Weighted clusters for the spin-1 bilinear-biquadratic model on the bond-decorated trellis lattice, J = (−1, −1, −1), b = 4

Spins 1 sit on the infinite trellis lattice with an extra site on every bond. Its 2D cell has seven sites (A1, A2, B1, B2, C1, C2, D), and B2(1,0) is B2 shifted by (1,0) cells. Each cell's ten bonds form three symmetry classes:
class 1, J₁ = −1: A1–B2, A1–B2(1,0), A2–B1, A2–B1(−1,0) (making chains)
class 2, J₂ = −1: A1–C1, A1–C2, A2–C1, A2–C2(−1,0) (making chains)
class 3, J₃ = −1: A1–D, A2–D(0,−1) (making three-site paths)
H = Σ J [Sᵢ·Sⱼ + b (Sᵢ·Sⱼ)²] counts each bond once, with b = 4 and ħ = 1. Bound the ground-state energy per site, e.

Bounds are rounded outwards (lower ones down, upper ones up). Gaps and percentages come from the printed numbers.

Let c₁, c₂, c₃ be the means of ⟨S·S⟩ over each class and q₁, q₂, q₃ those of ⟨(S·S)²⟩ over each class. Then e = −(4/7)c₁ − (4/7)c₂ − (2/7)c₃ − (16/7)q₁ − (16/7)q₂ − (8/7)q₃. One bond has S·S = −2, −1, 1 at total spin 0, 1, 2, with levels −14, −3, −5. Term by term, e ≥ −(10/7) × 14 = −20.0000.

Any state bounds e from above. These repeat a unit along the given cell vectors, perhaps with commuting or disjoint gates on top, so that interval arithmetic can evaluate them on the infinite lattice.
optimized unit | repeated by | e ≤
seven unentangled spins | (1,0) (0,1) | −11.4285
two 10-site and one 8-site cluster | (3,−1) (1,1) | −12.3228
two 10-site and one 8-site cluster joined by eight 3-site gates | (3,−1) (1,1) | −12.6627

For Anderson's cluster bound, spread one cell's total couplings, −4 for c₁, −4 for c₂, −2 for c₃, −16 for q₁, −16 for q₂ and −8 for q₃, over the matching terms in a cluster, to make an operator W. Averaged over its symmetry copies, ⟨W⟩ = 7e in the ground state, so e ≥ λ/7 for its lowest eigenvalue λ. The weights can be tuned, and other terms added with weights that cancel over equivalent places, since neither changes that average. These are five of 31 clusters tried with tuned weights, each the best trade-off of bound and simplicity in its size range, except IV, picked as a weaker contrast:
I, a class-1 bond with three of its five neighbours: A1, B2, C1, D, C2
II, A1 with its five neighbours: A1, D, C1, C2, B2, B2(1,0)
III, A1 with its five neighbours and two further sites: A1, D, C1, C2, B2, B2(1,0), A2, A2(1,0)
IV, B1 with its two neighbours and five further sites: B1, A2, A2(1,0), C1, C2, A1, D(0,−1), D(1,−1)
V, A1 with its five neighbours and four further sites: A1, D, C1, C2, B2, B2(1,0), A2, A2(1,0), A1(1,0), A1(−1,0)

The table has certified lower bounds on e, with the number of free weights in brackets. The gap is from a row's best bound to the best trial state's energy, relative to 5.0437, that state's depth below the infinite-temperature energy −160/21.
cluster | sites | bonds by class | equal weights | tuned weights | added pair terms | added four-site terms | gap | seconds
I | 5 | 1+2+1 | −13.8375 | −13.8375 (2) | −13.8375 (4) | −13.8375 (5) | 23% | <0.1
II | 6 | 2+2+1 | −13.1429 | none free | none free | none free | 9.5% | <0.1
III | 8 | 2+4+1 | −14.2265 | −13.0559 (2) | none free | none free | 7.8% | 0.6
IV | 8 | 2+4+2 | −14.0796 | −13.9082 (2) | none free | none free | 25% | 0.4
V | 10 | 4+4+1 | −15.3163 | −12.9961 (4) | −12.9656 (10) | not run | 6.0% | 25
On V, tuned weights close 87% of the gap from −15.3163 and added pair terms 1.1%. The 6 sites of II beat the 8 of IV by 0.7653.

Number the sites of III from 1 to 8. Each row's terms share its weight evenly.
for | terms | equal weight | mean in a ground state of that W | tuned weight
c₁ | 1–5, 1–6 | −4 | −0.642 | −4
c₂ | 1–3, 1–4 | −2 | −0.108 | −2.4
c₂ | 3–7, 4–8 | −2 | −1.911 | −1.6
c₃ | 1–2 | −2 | −0.642 | −2
q₁ | 1–5, 1–6 | −16 | 2.638 | −16
q₂ | 1–3, 1–4 | −8 | 1.612 | −13.9
q₂ | 3–7, 4–8 | −8 | 3.909 | −2.1
q₃ | 1–2 | −8 | 2.638 | −8
Equal weights let q₂ be 1.612 on 1–3 but 3.909 on the equivalent 3–7. Tuning gives these two terms the weights −7.0 and −1.1, and both means become 2.349 in a mixture of the tuned W's lowest states. For total Sᶻ = 0, 1, 2, 3, 4, W's lowest levels are −91.3909, −91.0960, −91.0960, −89.9266, −89.9266, and no other sector goes below the least of them. With these rounded weights, interval Cholesky factorization proves W ≥ −91.3909, so e ≥ −13.0559.

The best lower bound is the table's entry for V with added pair terms, whose certificate isn't printed. So −12.9656 ≤ e ≤ −12.6627, which is 1.2342 to 1.5371 below the unentangled state's −11.4285.
uncertified mean | optimum of cluster V | best trial state | difference × coefficient in e
c₁ | −0.4393 | −0.4866 | 0.0270
c₂ | −0.4618 | −0.4885 | 0.0153
c₃ | −0.5318 | −0.4857 | −0.0132
q₁ | 2.3519 | 2.3362 | 0.0359
q₂ | 2.3757 | 2.3428 | 0.0752
q₃ | 2.4732 | 2.3309 | 0.1626
The last column adds up to 0.3028, which differs from cluster V's gap of 0.3029 owing to rounding.

Retuning cluster III, without added terms, at other values of b gives these bounds, beside some of its uncertified means:
b | e ≥ | q₁ | q₂ | q₃
1 | −2.8572 | 1.79 | 1.79 | 1.79
2 | −6.2249 | 2.42 | 2.33 | 2.42
3 | −9.6366 | 2.43 | 2.34 | 2.43
5 | −16.4781 | 2.42 | 2.35 | 2.42
6 | −19.9017 | 2.42 | 2.36 | 2.42
8 | −26.7511 | 2.42 | 2.36 | 2.42
Used as a trial state at another b, the original ground state has energy e + (−(4/7)q₁ − (4/7)q₂ − (2/7)q₃)(b − 4), which can't be below that row's bound. Since e ≤ −12.6627, b = 8 gives (4/7)q₁ + (4/7)q₂ + (2/7)q₃ ≤ (−26.7511 + 12.6627)/(−4) ≤ 3.523 and b = 1 gives (4/7)q₁ + (4/7)q₂ + (2/7)q₃ ≥ (−2.8572 + 12.6627)/3 ≥ 3.268.